Quantum energy of scalar vibrations on the prismatic pentagonal lattice with two types of bond at T = 1/10

The infinite prismatic pentagonal lattice has sites A, B and C in each cell (r₁,r₂). With a bare letter meaning cell 0, the bonds of type 1 are the translates of A–C(0,−1), B–C and C–C(1,0); those of type 2 are the translates of A–B and A–B(−1,0). Each site has one displacement u, with mass 1. Bonds have energy ½κ(u − u′)², with κ = 1 on type 1 and 2 on type 2. With ħ and Boltzmann's constant 1, bound W, the excess of the quantum over the classical mean energy per mode.

Bounds are rounded outwards (lower ones down, upper ones up), and the gaps between them come from the printed numbers.

W is the mean of g = T(y coth y − 1), y = 5√x, over the eigenvalues x = ω² of D, the matrix of force constants. As a sum of 2Tx/(x + ν²) over Matsubara frequencies ν, g(x) has derivatives of alternating sign. The largest absolute row sum of D is 10, so x ≤ 10.

Summing the squares in a row of Dᵏ gives the diagonal of D²ᵏ.
At A and B, D²: 5² + 2×2² + 1² = 34; D⁴: 34² + 2×20² + 9² + 2×4² + 2×2² + 3×1² = 2080; D⁶: 259² + 2×178² + 73² + 2×59² + 2×26² + 14² + 2×9² + 2×8² + 6×2² + 4×1² = 144606; D⁸: 2080² + 2×1552² + 2×658² + 583² + 2×260² + 2×156² + 151² + 2×52² + 4×36² + 2×26² + 2×17² + 2×13² + 2×10² + 8² + 2×4² + 8×2² + 4×1² = 10569490.
At C, D²: 4² + 4×1² = 20; D⁴: 20² + 2×9² + 2×8² + 4×2² + 6×1² = 712; D⁶: 114² + 2×73² + 2×55² + 4×26² + 2×12² + 4×9² + 8×2² + 6×1² = 33058; D⁸: 712² + 2×583² + 2×364² + 4×260² + 2×106² + 4×52² + 4×32² + 4×26² + 2×16² + 4×13² + 4×4² + 8×2² + 6×1² = 1763492.

For k = 0, 1, …, the moments mₖ = ⟨xᵏ⟩ begin 1, 14/3, 88/3, 632/3, 1624, 39124/3, 322270/3, 2700208/3. The means of (10 − x)xᵏ begin 16/3, 52/3, 248/3, 1448/3, 9596/3, 22990.

A Gauss, Radau or Lobatto rule replaces the spectrum by a few weighted nodes with the same moments up to order K, fixing none, one or both ends of x's range as nodes. The others are the roots of a polynomial that is orthogonal under the weight which vanishes at those ends. The rule integrates a Hermite interpolant of g, whose remainder has one sign, so rules with a node at 0 give lower bounds and the others upper bounds.
K = 1: Lobatto gives (8/15) g(0) + (7/15) g(10), so W ≥ 0.691.
   Gauss gives g(14/3), so W ≤ 0.981.
K = 2: Radau gives (17/66) g(0) + (49/66) g(44/7), so W ≥ 0.856.
   Radau gives (64/81) g(13/4) + (17/81) g(10) ≈ 0.6332 + 0.3109, so W ≤ 0.945.
K = 3: Lobatto gives (79/465) g(0) + 0.6948 g(62/13) + (23/170) g(10) ≈ 0 + 0.689 + 0.200, so W ≥ 0.889.
   Gauss, from the roots of 17x² − 166x + 276, gives 0.5391 g((83 − 13√13)/17) + 0.4609 g((83 + 13√13)/17) ≈ 0.339 + 0.591, so W ≤ 0.930.
K = 4: Radau, from the roots of 69x² − 787x + 1832, gives (275/2748) g(0) + 0.5452 g(3.259) + 0.35472 g(8.1467) ≈ 0 + 0.4376 + 0.4708, so W ≥ 0.908.
   Radau, from the roots of 79x² − 642x + 862, gives 0.43156 g(1.6971) + 0.4902 g(6.429) + (275/3513) g(10) ≈ 0.2379 + 0.5724 + 0.1159, so W ≤ 0.927.
K = 5: Lobatto, from the roots of 862x² − 8743x + 17694, gives 0.07958 g(0) + 0.48766 g(2.7928) + 0.3860 g(7.350) + 0.04680 g(10) ≈ 0 + 0.3587 + 0.4846 + 0.0693, so W ≥ 0.912.
   Gauss, from the roots of 550x³ − 7697x² + 28506x − 23116, gives 0.274495 g(1.1254) + 0.439842 g(4.420) + 0.285663 g(8.449) ≈ 0.1182 + 0.4184 + 0.3866, so W ≤ 0.924.
K = 6: Radau, from the roots of 11558x³ − 185773x² + 873054x − 1123628, gives 0.05681 g(0) + 0.3622 g(2.110) + 0.3376 g(5.348) + 0.2434 g(8.615) ≈ 0 + 0.2268 + 0.3566 + 0.3329, so W ≥ 0.9163.
   Radau, from the roots of 21122x³ − 268087x² + 871206x − 587612, gives 0.21993 g(0.9121) + 0.43463 g(3.8428) + 0.31925 g(7.9374) + 0.026185 g(10) ≈ 0.08304 + 0.38254 + 0.41779 + 0.03878, so W ≤ 0.9222.

Gaps are relative to the last row's midpoint, W ≈ 0.920, and some odd K are skipped.
K | W ≥ | W ≤ | gap/W
6 | 0.9163 | 0.9222 | 0.64%
7 | 0.9176 | 0.9213 | 0.40%
8 | 0.9188 | 0.9210 | 0.24%
10 | 0.91967 | 0.92052 | 0.092%
12 | 0.91995 | 0.92032 | 0.040%
14 | 0.92007 | 0.92023 | 0.017%
16 | 0.920122 | 0.920190 | 0.0074%
18 | 0.920143 | 0.920174 | 0.0034%
20 | 0.920153 | 0.920166 | 0.0014%
These rules and 20 exact moments took 0.2 s. The Wigner–Kirkwood series begins 35/9 − 1100/27 + 395000/567 − 362500/27 ≈ −12766, with growing terms. At K = 8, knowing only x ≤ 20 gives W ≤ 0.9212, and having no ceiling W ≤ 0.9213, which multiply the gap by 1.1 and 1.1.

The derivatives of √x and ln x alternate too, so the K = 20 rules put the zero-point energy per mode at 1.01937 ≤ ⟨ω⟩/2 ≤ 1.01985. For the classical free energy T⟨ln(ω/T)⟩ they give only the upper bound 0.2931, since the lower rule has a node at ω = 0.